A quantum dot of 24 unit cubes in three layers

Layer 1:
· · A B ·
· · C D E
F G H I J
· · K L ·

Layer 2:
· · · M ·
· · N O P
Q R S T U
· · V W ·

Layer 3:
· · · · ·
· · · · ·
X · · · ·
· · · · ·

Layers are stacked along z, with x to the right and y up the page. Bound the lowest eigenvalue λ of the continuum −∇² in the union of A to X, with ψ = 0 on its surface. How is the kinetic energy shared between the directions?

Bounds, including the ranges in percent, are rounded outwards (lower ones down, upper ones up). Gaps and those ranges come from the printed bounds.

Enlarging the dot lowers λ, so the enclosing 5×4×3 box gives λ ≥ π²(1/25 + 1/16 + 1/9) ≥ 2.108. The ball of the same volume 24, with a radius just under 1.7895, lies lower too (Faber–Krahn), so λ ≥ π²/1.7895² ≥ 3.082. Along a wall-to-wall chord of length ℓ, the kinetic energy is at least π²/ℓ² per unit probability. Summed over the axis-parallel chords through a point, 1/ℓ² is 1/25 + 1/16 + 1/4 = 141/400 in H, I and T; 1/25 + 1/9 + 1/4 = 361/900 in S; 1/16 + 1/9 + 1/4 = 61/144 in C, D and O; 1/9 + 1/9 + 1/4 = 17/36 in N; 1/25 + 1/4 + 1/4 = 27/50 in J and U; 1/16 + 1/4 + 1/4 = 9/16 in B, K, L and W; and no less in A, E, F, G, M, P, Q, R, V and X. So λ ≥ 141π²/400 ≥ 3.479.

A plane section, which costs at least its own lowest level (certified separately), can replace two of the chords. Each cube then pays for its section and for the chord normal to it.

normal | sections and their lower bounds | a cheapest cube | λ ≥
x | BDILMOTW 3.08; ACHKNSV 3.49; EJPU 4.93; FQX 10.96; GR 12.33 | I: 3.08 + π²/25 | 3.47
y | FGHIJQRSTUX 2.84; CDENOP 3.56; KLVW 4.93; ABM 9.58 | H: 2.84 + π²/16 | 3.45
z | ABCDEFGHIJKL 2.18; MNOPQRSTUVW 2.45; X 19.73 | F: 2.18 + π²/9 | 3.27

The inscribed 3×2×2 box CDEHIJNOPSTU gives λ ≤ 11π²/18 ≤ 6.032. A better trial state mixes the normalized ground states of four boxes, each extended by zero: u₁ on CDEHIJNOPSTU (3×2×2, level 6.032), u₂ on CDHIKLNOSTVW (2×3×2, level 6.032), u₃ on FGHIJQRSTU (5×1×2, level 12.74) and u₄ on BDILMOTW (1×4×2, level 12.96). Where they overlap, (∫uᵢuⱼ, ∫∇uᵢ·∇uⱼ) is (0.656, 3.06) for u₁u₂; (0.439, 2.35) for u₁u₃; (0.607, 2.55) for u₁u₄; (0.528, 2.10) for u₂u₃; (0.534, 2.97) for u₂u₄; (0.264, 0.921) for u₃u₄. These are rounded to the safe side, and ψ = 10u₁ + 10u₂ + u₃ + u₄ has ∫ψ² ≥ 375.888 and ∫|∇ψ|² ≤ 2045.342, so λ ≤ 5.442.

Hersch's method gives each shared face its own number p, and adds p∫ψ² over that face to the energy on one side and −p∫ψ² on the other, which changes nothing in total. Each cube then separates into intervals with these Robin coefficients at their ends (∞ at walls), and λ is at least the lowest cube's level. The table gives each interval's two coefficients and its ground state, with rounded constants and coordinates measured within the cube, and adds up the exact levels, each rounded down.

cube | x ends: ground state | y | z | level ≥
A | (∞, −1.4): sinh(1.14x) | (−2, ∞): sinh(1.92(1−y)) | (∞, ∞): sin(πz) | −1.31 − 3.67 + 9.86 = 4.88
B | (1.4, ∞): sin(2.15(1−x)) | (−1.9, ∞): sinh(1.80(1−y)) | (∞, 0.6): sin(1.88z) | 4.61 − 3.24 + 3.53 = 4.90
C | (∞, −0.4): sin(1.26x) | (−0.5, 2): sin(0.575(1−y) + 0.28) | (∞, 0.2): sin(1.69z) | 1.59 + 0.33 + 2.85 = 4.77
D | (0.4, 1): cos(1.09x − 0.35) | (−0.2, 1.9): sin(0.908(1−y) + 0.45) | (∞, 0.1): sin(1.63z) | 1.19 + 0.82 + 2.66 = 4.67
E | (−1, ∞): (1−x) | (−0.1, ∞): sin(1.50(1−y)) | (∞, 0): sin(πz/2) | 2.26 + 2.46 = 4.72
F | (∞, −2.8): sinh(2.78x) | (∞, ∞): sin(πy) | (∞, 0.1): sin(1.63z) | −7.72 + 9.86 + 2.66 = 4.80
G | (2.8, −2.7): sinh(2.70x + 2.0) | (∞, ∞): sin(πy) | (∞, 0): sin(πz/2) | −7.29 + 9.86 + 2.46 = 5.03
H | (2.7, −0.3): sin(0.927x + 0.33) | (1, 0.5): cos(1.14y − 0.72) | (∞, 0): sin(πz/2) | 0.85 + 1.29 + 2.46 = 4.60
I | (0.3, 1.1): cos(1.07x − 0.27) | (1.1, 0.2): cos(1.02y − 0.82) | (∞, 0): sin(πz/2) | 1.14 + 1.03 + 2.46 = 4.63
J | (−1.1, ∞): sinh(0.553(1−x)) | (∞, 0.1): sin(1.63y) | (∞, 0): sin(πz/2) | −0.31 + 2.66 + 2.46 = 4.81
K | (∞, −0.1): sin(1.50x) | (∞, −1): y | (∞, 0): sin(πz/2) | 2.26 + 2.46 = 4.72
L | (0.1, ∞): sin(1.63(1−x)) | (∞, −1.1): sinh(0.553y) | (∞, −0.1): sin(1.50z) | 2.66 − 0.31 + 2.26 = 4.61
M | (∞, ∞): sin(πx) | (−2.5, ∞): sinh(2.46(1−y)) | (−0.6, ∞): sin(1.05(1−z)) | 9.86 − 6.08 + 1.10 = 4.88
N | (∞, −0.5): sin(1.17x) | (−0.5, ∞): sin(1.17(1−y)) | (−0.2, ∞): sin(1.43(1−z)) | 1.35 + 1.35 + 2.05 = 4.75
O | (0.5, 0.9): cos(1.11x − 0.42) | (−0.1, 2.5): sin(1.07(1−y) + 0.41) | (−0.1, ∞): sin(1.50(1−z)) | 1.22 + 1.15 + 2.26 = 4.63
P | (−0.9, ∞): sin(0.542(1−x)) | (−0.2, ∞): sin(1.43(1−y)) | (0, ∞): cos(πz/2) | 0.29 + 2.05 + 2.46 = 4.80
Q | (∞, −2.6): sinh(2.57x) | (∞, ∞): sin(πy) | (−0.1, 3.8): sin(1.18(1−z) + 0.30) | −6.61 + 9.86 + 1.40 = 4.65
R | (2.6, −2.7): cosh(2.70x + 2.0) | (∞, ∞): sin(πy) | (0, ∞): cos(πz/2) | −7.30 + 9.86 + 2.46 = 5.02
S | (2.7, −0.3): sin(0.927x + 0.33) | (1, 0.5): cos(1.14y − 0.72) | (0, ∞): cos(πz/2) | 0.85 + 1.29 + 2.46 = 4.60
T | (0.3, 1.2): cos(1.10x − 0.27) | (1.2, 0.1): cos(0.985y − 0.88) | (0, ∞): cos(πz/2) | 1.20 + 0.96 + 2.46 = 4.62
U | (−1.2, ∞): sinh(0.790(1−x)) | (∞, 0.2): sin(1.69y) | (0, ∞): cos(πz/2) | −0.63 + 2.85 + 2.46 = 4.68
V | (∞, −0.1): sin(1.50x) | (∞, −1): y | (0, ∞): cos(πz/2) | 2.26 + 2.46 = 4.72
W | (0.1, ∞): sin(1.63(1−x)) | (∞, −1.2): sinh(0.790y) | (0.1, ∞): sin(1.63(1−z)) | 2.66 − 0.63 + 2.66 = 4.69
X | (∞, ∞): sin(πx) | (∞, ∞): sin(πy) | (−3.8, ∞): sinh(3.80(1−z)) | 9.86 + 9.86 − 14.42 = 5.30

Hence λ ≥ 4.60, set by H and S, which beats the planes' 3.47. Subdividing tightens this. Each row below uses the optimal p on its grid for the lower bound, and Rayleigh–Ritz with piecewise triquadratic functions for the upper one. Graded parts grow as 1:3:5 from both ends.

parts per side | numbers p | functions | lower | upper | gap/upper | time
1 | 40 | 87 | 4.68 | 4.96 | 5.6% | 10 ms
2 equal | 448 | 1071 | 4.75 | 4.91 | 3.3% | 70 ms
4 equal | 4096 | 10335 | 4.814 | 4.889 | 1.5% | 1.3 s
4 graded | 4096 | 10335 | 4.832 | 4.884 | 1.1% | 1.3 s
6 graded | 14400 | 37007 | 4.854 | 4.881 | 0.55% | 15 s

Let T be the ground state's kinetic energy along one axis. Multiplying that term by t is the same as dividing lengths along the axis by √t, and the new level is at most 4.881 + (t − 1)T.

axis | t | lower | upper | hence
x | 0.64 | 4.374 | 4.416 | T ≤ 1.41
x | 1.44 | 5.340 | 5.402 | T ≥ 1.04
y | 0.64 | 4.397 | 4.439 | T ≤ 1.35
y | 1.44 | 5.305 | 5.368 | T ≥ 0.963
z | 0.64 | 3.933 | 3.985 | T ≤ 2.64
z | 1.44 | 5.925 | 5.978 | T ≥ 2.37

With 4.854 ≤ λ ≤ 4.881, T is 21% to 30% of λ along x (the best trial state has 25.2%), 19% to 28% of λ along y (the best trial state has 23.8%) and 48% to 55% of λ along z (the best trial state has 51.0%).